Casimir inequalities for a spin-(½, ½, 5/2) Heisenberg strip with three sites, two triangles and two squares per cell

Each cell n ∈ ℤ has spins aₙ, bₙ and cₙ of lengths ½, ½ and 5/2 (ħ = 1), and

H = Σₙ [2 (aₙ·bₙ + aₙ·aₙ₊₁ + bₙ·cₙ) + aₙ·cₙ + bₙ·aₙ₊₁ + cₙ·bₙ₊₁].

Bound the ground-state energy per cell, e, in exact rationals by adding angular momenta.

Bounds and percentage ranges are rounded outwards (lower ends down, upper ends up), but a fraction's decimal after ≈ is rounded to the nearest. The gap and percentages come from the printed bounds.

Averaged over n, let x = ⟨aₙ·bₙ⟩, y = ⟨aₙ·cₙ⟩, z = ⟨aₙ·aₙ₊₁⟩, u = ⟨bₙ·cₙ⟩, v = ⟨bₙ·aₙ₊₁⟩ and w = ⟨cₙ·bₙ₊₁⟩, so that e = 2x + y + 2z + 2u + v + w. A block here is two groups of spins, with one coupling inside each and one between them. The pairs in a group of total length A add up to [A(A + 1) − Σs(s + 1)]/2, and groups of lengths A ≥ B have a scalar product in [−B(A + 1), AB]. A block's lowest level is a linear inequality on the means, and a linear program combines these.

Single bonds give x ≥ −3/4, y ≥ −7/4, z ≥ −3/4, u ≥ −7/4, v ≥ −3/4 and w ≥ −7/4, so e ≥ −3/2 − 7/4 − 3/2 − 7/2 − 3/4 − 7/4 = −43/4 = −10.75.

Blocks of three spins:
- With a₁ + b₁ of length 0 or 1, 2 c₁·(a₁ + b₁) + 7 a₁·b₁ is at least 0 − 21/4 = −21/4 or −7 + 7/4 = −21/4, so 7x + 2y + 2u ≥ −21/4 (the last optimum had −49/4).
- (a₁ + b₁ + a₂)² ≥ 3/4 (spin ½ or more) puts its three pairs' sum at or above (3/4 − 3×3/4)/2, so x + z + v ≥ −3/4 (was −9/4).
- a₁·(c₁ + a₂) ≥ −½×(3 + 1), so y + z ≥ −2 (was −5/2).
- a₂·(a₁ + a₃) ≥ −½×(1 + 1), so z ≥ −1/2 (was −3/4).
- b₁·(c₁ + a₂) ≥ −½×(3 + 1), so u + v ≥ −2 (was −5/2).
- b₂·(c₁ + c₂) ≥ −½×(5 + 1), so u + w ≥ −3 (was −7/2).
Then e = (2/9)(7x + 2y + 2u) + (4/9)(x + z + v) + (5/9)(y + z) + z + (5/9)(u + v) + (u + w) ≥ −7/6 − 1/3 − 10/9 − 1/2 − 10/9 − 3 = −65/9 ≈ −7.2222. An optimal point is x = 5/36, y = −3/2, z = −1/2, u = −29/18, v = −7/18, w = −25/18.

Blocks of four spins:
- With a₁ + b₁ of length 0 or 1, (a₁ + b₁)·(c₁ + a₂) + 4 a₁·b₁ is at least 0 − 3 = −3 or −4 + 1 = −3, so 4x + y + z + u + v ≥ −3 (was −31/9).
- a₂·(a₁ + c₂ + a₃) ≥ −½×(7/2 + 1), so y + 2z ≥ −9/4 (was −5/2).
Then e = (1/2)(4x + y + z + u + v) + (1/2)(y + 2z) + (1/2)z + (1/2)(u + v) + (u + w) ≥ −3/2 − 9/8 − 1/4 − 1 − 3 = −55/8 = −6.875. An optimal point is x = 3/16, y = −5/4, z = −1/2, u = −7/4, v = −1/4, w = −5/4. Such blocks of five or six gain nothing in x, y, z, u, v and w alone.

Bring in the uncoupled p = ⟨cₙ·aₙ₊₁⟩ and q = ⟨cₙ·cₙ₊₁⟩, which must cancel in the end:
- With a₁ + c₁ + a₂ of length 3/2, 5/2 or 7/2, 5 b₁·(a₁ + c₁ + a₂) + a₁·c₁ + a₁·a₂ + c₁·a₂ is at least −25/4 − 13/4 = −19/2, −35/4 − 3/4 = −19/2 or −45/4 + 11/4 = −17/2, so 5x + y + z + 5u + 5v + p ≥ −19/2.
- With a₁ + b₁ and c₁ + a₂ of lengths (0, 2), (0, 3), (1, 2) or (1, 3), 3 (a₁ + b₁)·(c₁ + a₂) + 9 a₁·b₁ + c₁·a₂ is at least 0 − 27/4 − 7/4 = −17/2, 0 − 27/4 + 5/4 = −11/2, −9 + 9/4 − 7/4 = −17/2 or −12 + 9/4 + 5/4 = −17/2, so 9x + 3y + 3z + 3u + 3v + p ≥ −17/2.
- With a₂ + b₂ + c₂ of length 3/2, 5/2 or 7/2, −c₁·(a₂ + b₂ + c₂) + a₂·b₂ + a₂·c₂ + b₂·c₂ is at least −15/4 − 13/4 = −7, −25/4 − 3/4 = −7 or −35/4 + 11/4 = −6, so x + y + u − w − p − q ≥ −7.
- With c₁ + b₂ of length 2 or 3, −6 a₂·(c₁ + b₂) + c₁·b₂ is at least −6 − 7/4 = −31/4 or −9 + 5/4 = −31/4, so −6x + w − 6p ≥ −31/4.
- With a₂ + c₂ of length 2 or 3, −6 c₁·(a₂ + c₂) + 5 a₂·c₂ is at least −30 − 35/4 = −155/4 or −45 + 25/4 = −155/4, so 5y − 6p − 6q ≥ −155/4.
- With c₁ + c₂ of length 0, 1, 2, 3, 4 or 5, 10 b₂·(c₁ + c₂) + c₁·c₂ is at least −35/4, −71/4, −83/4, −91/4, −95/4 or −95/4, so 10u + 10w + q ≥ −95/4.
Then e = (28/335)(5x + y + z + 5u + 5v + p) + (13/67)(9x + 3y + 3z + 3u + 3v + p) + (1/67)(x + y + u − w − p − q) + (2/67)(−6x + w − 6p) + (251/1005)(y + 2z) + (14/1005)(5y − 6p − 6q) + (839/1005)z + (33/335)(10u + 10w + q) ≥ −266/335 − 221/134 − 7/67 − 31/134 − 753/1340 − 217/402 − 839/2010 − 627/268 = −6671/1005 ≈ −6.6378.

Bring in the uncoupled r = ⟨aₙ·bₙ₊₁⟩ and t = ⟨aₙ·cₙ₊₁⟩, which must cancel in the end:
- With a₂ + b₂ of length 0 or 1, 2 (a₂ + b₂)·(a₁ + c₂ + a₃) + 9 a₂·b₂ is at least 0 − 27/4 = −27/4 or −9 + 9/4 = −27/4, so 9x + 2y + 4z + 2u + 2v + 2r ≥ −27/4.
- With a₁ + a₂ of length 0 or 1, −2 b₂·(a₁ + a₂) + a₁·a₂ is at least 0 − 3/4 = −3/4 or −1 + 1/4 = −3/4, so −2x + z − 2r ≥ −3/4.
- With a₁ + c₁ and a₂ + c₂ of lengths (2, 2), (2, 3), (3, 2) or (3, 3), −3 (a₁ + c₁)·(a₂ + c₂) + 2 a₁·c₁ + 3 a₂·c₂ is at least −12 − 7/2 − 21/4 = −83/4, −18 − 7/2 + 15/4 = −71/4, −18 + 5/2 − 21/4 = −83/4 or −27 + 5/2 + 15/4 = −83/4, so 5y − 3z − 3p − 3q − 3t ≥ −83/4.
- With a₁ + c₁ + c₂ of length ½, 3/2, 5/2, 7/2, 9/2 or 11/2, 11 b₂·(a₁ + c₁ + c₂) + a₁·c₁ + a₁·c₂ + c₁·c₂ is at least −17, −21, −24, −26, −27 or −27, so y + 11u + 11w + q + 11r + t ≥ −27.
Then e = (295/10824)(4x + y + z + u + v) + (379/7216)(5x + y + z + 5u + 5v + p) + (871/21648)(9x + 3y + 3z + 3u + 3v + p) + (145/492)(9x + 2y + 4z + 2u + 2v + 2r) + (341/492)(−2x + z − 2r) + (98/4059)(5y − 3z − 3p − 3q − 3t) + (98/1353)(y + 11u + 11w + q + 11r + t) + (5/1476)(5y − 6p − 6q) + (5/246)(10u + 10w + q) ≥ −295/3608 − 7201/14432 − 14807/43296 − 1305/656 − 341/656 − 4067/8118 − 882/451 − 775/5904 − 475/984 = −23461/3608 ≈ −6.5025. An optimal point is x = 39/451, y = −1873/1804, z = −425/902, u = −1451/902, v = −411/1804, w = −4509/3608, p = 685/902, q = 2180/451, r = 191/3608, t = 29/451.

All two-group blocks of up to six among seven consecutive spins (ordered a₁, b₁, c₁, a₂, …), with 18 unknowns, give e ≥ −6.3578 from 14 inequalities, a separate certificate that is not printed. The uncoupled p, q, r and t were picked with hindsight, by trying subsets of the means in this program's certificate.

From above, take products of blocks in which two groups at full length are coupled to their least total spin. The projection theorem gives the moments, and a bond between blocks has their product. Periods of 1, 2 and 3 cells were searched.
- Single spins, repeated every two cells: point a₁, b₁, b₂ up and c₁, a₂, c₂ down. Then x = (1/4 − 1/4)/2 = 0, y = (−5/4 + 5/4)/2 = 0, z = −1/4, u = −5/4, v = (−1/4 + 1/4)/2 = 0 and w = −5/4, so e ≤ −17/4 = −4.25.
- Pairs, repeated every two cells: couple a₁ with a₂ to a singlet, so that ⟨a₁·a₂⟩ = −3/4; couple c₁ with b₁ to total spin 2, pointing up, so that ⟨b₁·c₁⟩ = −7/4, ⟨cᶻ₁⟩ = 7/3 and ⟨bᶻ₁⟩ = −1/3; likewise c₂ with b₂, pointing up. Then x = 0, y = 0, z = (−3/4 + 0)/2 = −3/8, u = −7/4, v = 0 and w = −7/9, so e ≤ −181/36 ≈ −5.0278.
- Up to four spins, repeated every cell: couple c₁ with a₁ + b₁ (spin 1) to total spin 3/2, pointing up, so that, for example, ⟨a₁·c₁⟩ = −7/4, ⟨cᶻ₁⟩ = 21/10 and ⟨aᶻ₁⟩ = −3/10. Then x = 1/4, y = −7/4, z = 9/100, u = −7/4, v = 9/100 and w = −63/100, so e ≤ −511/100 = −5.11.

Numerically, locally translation-invariant density matrices on 8 spins certify e ≥ −5.847 (3 s for the best cluster tried), and a matrix-product state of bond dimension 32 certifies e ≤ −5.751 (3 s). The gap between the rational bounds −6.3578 (from all two-group blocks) and −511/100 is 1.25, about 22% of |e| ≈ 5.751. By the numerical bounds, the rational lower bound's own error is 40 to 49% of that gap.

The matrix-product state has x = 0.072, y = −0.900, z = −0.317, u = −1.589, v = 0.006, w = −1.188, p = 0.150, q = 4.630, r = 0.055 and t = 0.068 (uncertified). Its excess over −23461/3608 is the sum of each inequality's slack times its multiplier:

inequality | slack | multiplier | product
4x + y + z + u + v ≥ −3 | 0.488 | 295/10824 | 0.013
5x + y + z + 5u + 5v + p ≥ −19/2 | 0.878 | 379/7216 | 0.046
9x + 3y + 3z + 3u + 3v + p ≥ −17/2 | 0.898 | 871/21648 | 0.036
9x + 2y + 4z + 2u + 2v + 2r ≥ −27/4 | 1.274 | 145/492 | 0.375
−2x + z − 2r ≥ −3/4 | 0.179 | 341/492 | 0.124
5y − 3z − 3p − 3q − 3t ≥ −83/4 | 2.657 | 98/4059 | 0.064
y + 11u + 11w + q + 11r + t ≥ −27 | 0.856 | 98/1353 | 0.062
5y − 6p − 6q ≥ −155/4 | 5.570 | 5/1476 | 0.019
10u + 10w + q ≥ −95/4 | 0.610 | 5/246 | 0.012

These products, from the rounded means, add up to 0.751.

With coupling J on the y, v and w bonds, e = 2x + Jy + 2z + 2u + Jv + Jw. Keep to coupled pairs. Other blocks then matter too:
- b₁·(a₁ + c₁) ≥ −½×(3 + 1), so x + u ≥ −2.
- With a₁ + c₁ of length 2 or 3, 6 b₁·(a₁ + c₁) + a₁·c₁ is at least −9 − 7/4 = −43/4 or −12 + 5/4 = −43/4, so 6x + y + 6u ≥ −43/4.
- b₂·(c₁ + c₂ + a₃) ≥ −½×(11/2 + 1), so u + v + w ≥ −13/4.
- With b₁ + c₁ of length 2 or 3, 6 a₁·(b₁ + c₁) + b₁·c₁ is at least −9 − 7/4 = −43/4 or −12 + 5/4 = −43/4, so 6x + 6y + u ≥ −43/4.
- b₂·(c₁ + a₃) ≥ −½×(3 + 1), so v + w ≥ −2.

J | optimal x, y, z, u, v, w | e ≥
0 to 2/7 | −1/4, 5/4, −1/2, −7/4, 0, −5/4 | −5
2/7 to 3/8 | 0, −11/20, −1/2, −17/10, −1/4, −13/10 | −22/5 − (21/10)J
3/8 to 1/2 | 1/8, −1, −1/2, −7/4, −1/4, −5/4 | −17/4 − (5/2)J
1/2 to 5/4 | 3/16, −5/4, −1/2, −7/4, −1/4, −5/4 | −33/8 − (11/4)J
5/4 to 29/19 | 1/4, −7/4, −1/4, −7/4, −1/4, −5/4 | −7/2 − (13/4)J
29/19 to 3 | 5/42, −143/84, −23/84, −5/4, −1/4, −7/4 | −59/21 − (311/84)J
3 to 8 | 1/6, −7/4, −1/4, −5/4, −1/4, −7/4 | −8/3 − (15/4)J